From DQ towards DQG, one inequality at a time: the chlorite ion (ClO₂⁻) with O1–Cl–O2 at 180°, (4e, 4o)

The model geometry is C2v, with these bond lengths in Å: each Cl–O 1.60. Angle: O1–Cl–O2 118°. From there the angle O1–Cl–O2 is set to 180°. H is the Coulomb Hamiltonian of 4 electrons in the 4 natural orbitals of a ¹A₁ CASSCF/def2-SVP solution, with 15 inner orbitals (7 a₁, 1 a₂, 3 b₁, 4 b₂) kept full. This finite model is defined by its integrals in double precision, and its lower bounds say nothing about the continuum.

Orbitals (C2v labels; main atomic weights; outer means beyond the valence shells):
1 (a₁): π(Cl–O); Cl 3p 82%, O 2p 18%
2 (b₂): nonbonding π; O 2p 98%
3 (a₁): π*(Cl–O); O 2p 82%, Cl 3p 18%
4 (b₂): outer Cl d

The determinant Φ with occupations |2200⟩ lies at −608.5373 hartree. E is H's lowest singlet eigenvalue, in millihartree (mEh) from there, and −E will be called the correlation energy. Starting from the DQ lower bound, how much does each short violated inequality of type G buy?

Energy bounds are rounded outwards (lower ones down, upper ones up). The gaps and percentages that follow come from the printed numbers.

⟨H⟩ is linear in the one- and two-electron density matrices (the moments), so its minimum under conditions that every state obeys is a lower bound, here certified in interval arithmetic. The minimizing moments are called the optimum. With annihilators a, occupations n = a†a and their total N, ⟨B†B⟩ ≥ 0 for any linear combination B of monomials aa (D), a†a† (Q) or a†a (G). The moments are spin-invariant, and obey the sum rules ⟨X(N − 4)⟩ = ⟨XS_z⟩ = 0 for X = 1 or a†a.

Full CI (12 ¹A₁ functions) gives a state Ψ with the leading weights |2200⟩ 0.738, |2020⟩ 0.253, |1111⟩ 0.0073, |0220⟩ 0.00056, |0202⟩ 0.00054, |0022⟩ 0.00023 and occupations 1.990, 1.486, 0.516, 0.009. Ψ proves E ≤ −156.601 and is numerically exact, so a lower bound's gap to that is its own slack. DQ gives E ≥ −171.77, a gap of 9.7% of the correlation energy, and DQG gives E ≥ −156.958 (0.23%, in 0.06 s). Each step below finds a few monomials that expose a violation in the last optimum, imposes the condition on all their combinations (a small block of its matrix), and minimizes again. Progress is given as a share of the way from DQ to DQG. Moments are uncertified, and those of the DQ optimum include the occupations 1.977, 1.463, 0.537, 0.022.

Step 1. The optimum violates G on orbitals 1 [π(Cl–O)], 2 [nonbonding π], 3 [π*(Cl–O)] and 4 [outer Cl d]. Take B₁ = a†₃↑a₂↑, B₂ = a†₂↓a₃↓ and B₃ = a†₁↑a₄↑.
rounded mean of | Ψ | DQ
B₁†B₁ = n₂↑(1−n₃↑) = n₂↑ − n₂↑n₃↑ | 0.740 | 0.731
B₂†B₂ = (1−n₂↓)n₃↓ = n₃↓ − n₂↓n₃↓ | 0.255 | 0.268
B₃†B₃ = (1−n₁↑)n₄↑ = n₄↑ − n₁↑n₄↑ | 0.002 | 0.011
B₁†B₂ = a†₂↑a₃↑a†₂↓a₃↓ = a†₂↑a†₂↓a₃↓a₃↑ | −0.433 | −0.444
B₁†B₃ = a†₂↑a₃↑a†₁↑a₄↑ = −a†₁↑a†₂↑a₄↑a₃↑ | 0.023 | 0.072
B₂†B₃ = a†₃↓a₂↓a†₁↑a₄↑ = −a†₁↑a†₃↓a₄↑a₂↓ | −0.014 | 0.001
For B = B₁ + 2B₂ − 2B₃, the last column gives ⟨B†B⟩ = 0.731 + 4×0.268 + 4×0.011 − 4×0.444 − 4×0.072 − 8×0.001 = −0.225, against 0.056 in Ψ. Then E ≥ −164.56, up by 7.21, and 49% of the way.

Step 2. The optimum violates G on orbitals 1 [π(Cl–O)], 2 [nonbonding π], 3 [π*(Cl–O)] and 4 [outer Cl d]. Take B₁ = a†₃↓a₂↓, B₂ = a†₂↑a₃↑ and B₃ = a†₁↑a₄↑.
rounded mean of | Ψ | after step 1
B₁†B₁ = n₂↓(1−n₃↓) = n₂↓ − n₂↓n₃↓ | 0.740 | 0.721
B₂†B₂ = (1−n₂↑)n₃↑ = n₃↑ − n₂↑n₃↑ | 0.255 | 0.278
B₃†B₃ = (1−n₁↑)n₄↑ = n₄↑ − n₁↑n₄↑ | 0.002 | 0.009
B₁†B₂ = a†₂↓a₃↓a†₂↑a₃↑ = a†₂↑a†₂↓a₃↓a₃↑ | −0.433 | −0.442
B₁†B₃ = a†₂↓a₃↓a†₁↑a₄↑ = −a†₁↑a†₂↓a₄↑a₃↓ | −0.020 | −0.007
B₂†B₃ = a†₃↑a₂↑a†₁↑a₄↑ = −a†₁↑a†₃↑a₄↑a₂↑ | 0.012 | 0.045
For B = B₁ + 2B₂ − 2B₃, the last column gives ⟨B†B⟩ = 0.721 + 4×0.278 + 4×0.009 − 4×0.442 + 4×0.007 − 8×0.045 = −0.231, against 0.020 in Ψ. Then E ≥ −160.67, up by 3.89, and 75% of the way.

Step 3. The optimum violates G on orbitals 1 [π(Cl–O)], 2 [nonbonding π], 3 [π*(Cl–O)] and 4 [outer Cl d]. Take B₁ = a†₂↑a₁↑ and B₂ = a†₃↓a₄↓.
rounded mean of | Ψ | after step 2
B₁†B₁ = n₁↑(1−n₂↑) = n₁↑ − n₁↑n₂↑ | 0.2563 | 0.2483
B₂†B₂ = (1−n₃↓)n₄↓ = n₄↓ − n₃↓n₄↓ | 0.0035 | 0.0011
B₁†B₂ = a†₁↑a₂↑a†₃↓a₄↓ = a†₁↑a†₃↓a₄↓a₂↑ | −0.0259 | −0.0337
In the last column the cross term's size exceeds the Cauchy–Schwarz limit √(0.2483×0.0011) = 0.0165. For B = B₁ + 5B₂, ⟨B†B⟩ = 0.2483 + 25×0.0011 − 10×0.0337 = −0.0612, against 0.0848 in Ψ. Then E ≥ −160.00, up by 0.67, and 79% of the way.

Step 4. The optimum violates G on orbitals 1 [π(Cl–O)], 2 [nonbonding π], 3 [π*(Cl–O)] and 4 [outer Cl d]. Take B₁ = a†₃↓a₁↓ and B₂ = a†₂↑a₄↑.
rounded mean of | Ψ | after step 3
B₁†B₁ = n₁↓(1−n₃↓) = n₁↓ − n₁↓n₃↓ | 0.7412 | 0.7396
B₂†B₂ = (1−n₂↑)n₄↑ = n₄↑ − n₂↑n₄↑ | 0.0034 | 0.0028
B₁†B₂ = a†₁↓a₃↓a†₂↑a₄↑ = a†₁↓a†₂↑a₄↑a₃↓ | −0.0430 | −0.0538
In the last column the cross term's size exceeds the Cauchy–Schwarz limit √(0.7396×0.0028) = 0.0455. For B = B₁ + 11B₂, ⟨B†B⟩ = 0.7396 + 121×0.0028 − 22×0.0538 = −0.1052, against 0.2066 in Ψ. Then E ≥ −159.88, up by 0.12, and 80% of the way.

Step 5. The optimum violates G on orbitals 1 [π(Cl–O)], 2 [nonbonding π], 3 [π*(Cl–O)] and 4 [outer Cl d]. Take B₁ = a†₂↓a₁↓, B₂ = a†₁↑a₂↑ and B₃ = a†₃↑a₄↑.
rounded mean of | Ψ | after step 4
B₁†B₁ = n₁↓(1−n₂↓) = n₁↓ − n₁↓n₂↓ | 0.2563 | 0.2530
B₂†B₂ = (1−n₁↑)n₂↑ = n₂↑ − n₁↑n₂↑ | 0.0040 | 0.0045
B₃†B₃ = (1−n₃↑)n₄↑ = n₄↑ − n₃↑n₄↑ | 0.0035 | 0.0036
B₁†B₂ = a†₁↓a₂↓a†₁↑a₂↑ = a†₁↑a†₁↓a₂↓a₂↑ | 0.0120 | 0.0179
B₁†B₃ = a†₁↓a₂↓a†₃↑a₄↑ = a†₁↓a†₃↑a₄↑a₂↓ | −0.0259 | −0.0301
B₂†B₃ = a†₂↑a₁↑a†₃↑a₄↑ = a†₂↑a†₃↑a₄↑a₁↑ | −0.0014 | 0.0007
For B = B₁ − 3B₂ + 5B₃, the last column gives ⟨B†B⟩ = 0.2530 + 9×0.0045 + 25×0.0036 − 6×0.0179 − 10×0.0301 − 30×0.0007 = −0.0459, against 0.0908 in Ψ. Then E ≥ −159.57, up by 0.31, and 82% of the way.

Step 6. The optimum violates G on orbitals 1 [π(Cl–O)], 2 [nonbonding π], 3 [π*(Cl–O)] and 4 [outer Cl d]. Take B₁ = a†₃↑a₁↑, B₂ = a†₃↓a₁↓ and B₃ = a†₂↑a₄↑.
rounded mean of | Ψ | after step 5
B₁†B₁ = n₁↑(1−n₃↑) = n₁↑ − n₁↑n₃↑ | 0.7412 | 0.7387
B₂†B₂ = n₁↓(1−n₃↓) = n₁↓ − n₁↓n₃↓ | 0.7412 | 0.7387
B₃†B₃ = (1−n₂↑)n₄↑ = n₄↑ − n₂↑n₄↑ | 0.0034 | 0.0034
B₁†B₂ = a†₁↑a₃↑a†₃↓a₁↓ = −a†₁↑a†₃↓a₃↑a₁↓ | 0.0026 | 0.0026
B₁†B₃ = a†₁↑a₃↑a†₂↑a₄↑ = a†₁↑a†₂↑a₄↑a₃↑ | −0.0230 | −0.0347
B₂†B₃ = a†₁↓a₃↓a†₂↑a₄↑ = a†₁↓a†₂↑a₄↑a₃↓ | −0.0430 | −0.0504
For B = B₁ + B₂ + 14B₃, the last column gives ⟨B†B⟩ = 0.7387 + 0.7387 + 196×0.0034 + 2×0.0026 − 28×0.0347 − 28×0.0504 = −0.2338, against 0.3060 in Ψ. Then E ≥ −159.32, up by 0.25, and 84% of the way.

Step 7. The optimum violates G on orbitals 1 [π(Cl–O)], 2 [nonbonding π], 3 [π*(Cl–O)] and 4 [outer Cl d]. Take B₁ = a†₂↑a₁↑, B₂ = a†₂↓a₁↓ and B₃ = a†₃↑a₄↑.
rounded mean of | Ψ | after step 6
B₁†B₁ = n₁↑(1−n₂↑) = n₁↑ − n₁↑n₂↑ | 0.2563 | 0.2552
B₂†B₂ = n₁↓(1−n₂↓) = n₁↓ − n₁↓n₂↓ | 0.2563 | 0.2552
B₃†B₃ = (1−n₃↑)n₄↑ = n₄↑ − n₃↑n₄↑ | 0.0035 | 0.0034
B₁†B₂ = a†₁↑a₂↑a†₂↓a₁↓ = −a†₁↑a†₂↓a₂↑a₁↓ | 0.0023 | 0.0017
B₁†B₃ = a†₁↑a₂↑a†₃↑a₄↑ = a†₁↑a†₃↑a₄↑a₂↑ | −0.0121 | −0.0150
B₂†B₃ = a†₁↓a₂↓a†₃↑a₄↑ = a†₁↓a†₃↑a₄↑a₂↓ | −0.0259 | −0.0290
For B = B₁ + 2B₂ + 14B₃, the last column gives ⟨B†B⟩ = 0.2552 + 4×0.2552 + 196×0.0034 + 4×0.0017 − 28×0.0150 − 56×0.0290 = −0.0948, against 0.1875 in Ψ. Then E ≥ −159.13, up by 0.19, and 85% of the way.

At step 7, withdrawing the block of step 1, 2, 3, 4, 5, 6 or 7 would cost 2.70, 0.65, under 0.01, under 0.01, 0.07, 0.35 or 0.19 mEh. After step 7 the search finds nothing more to add. After step 7, the whole matrix still has an eigenvalue of −0.0074 in G.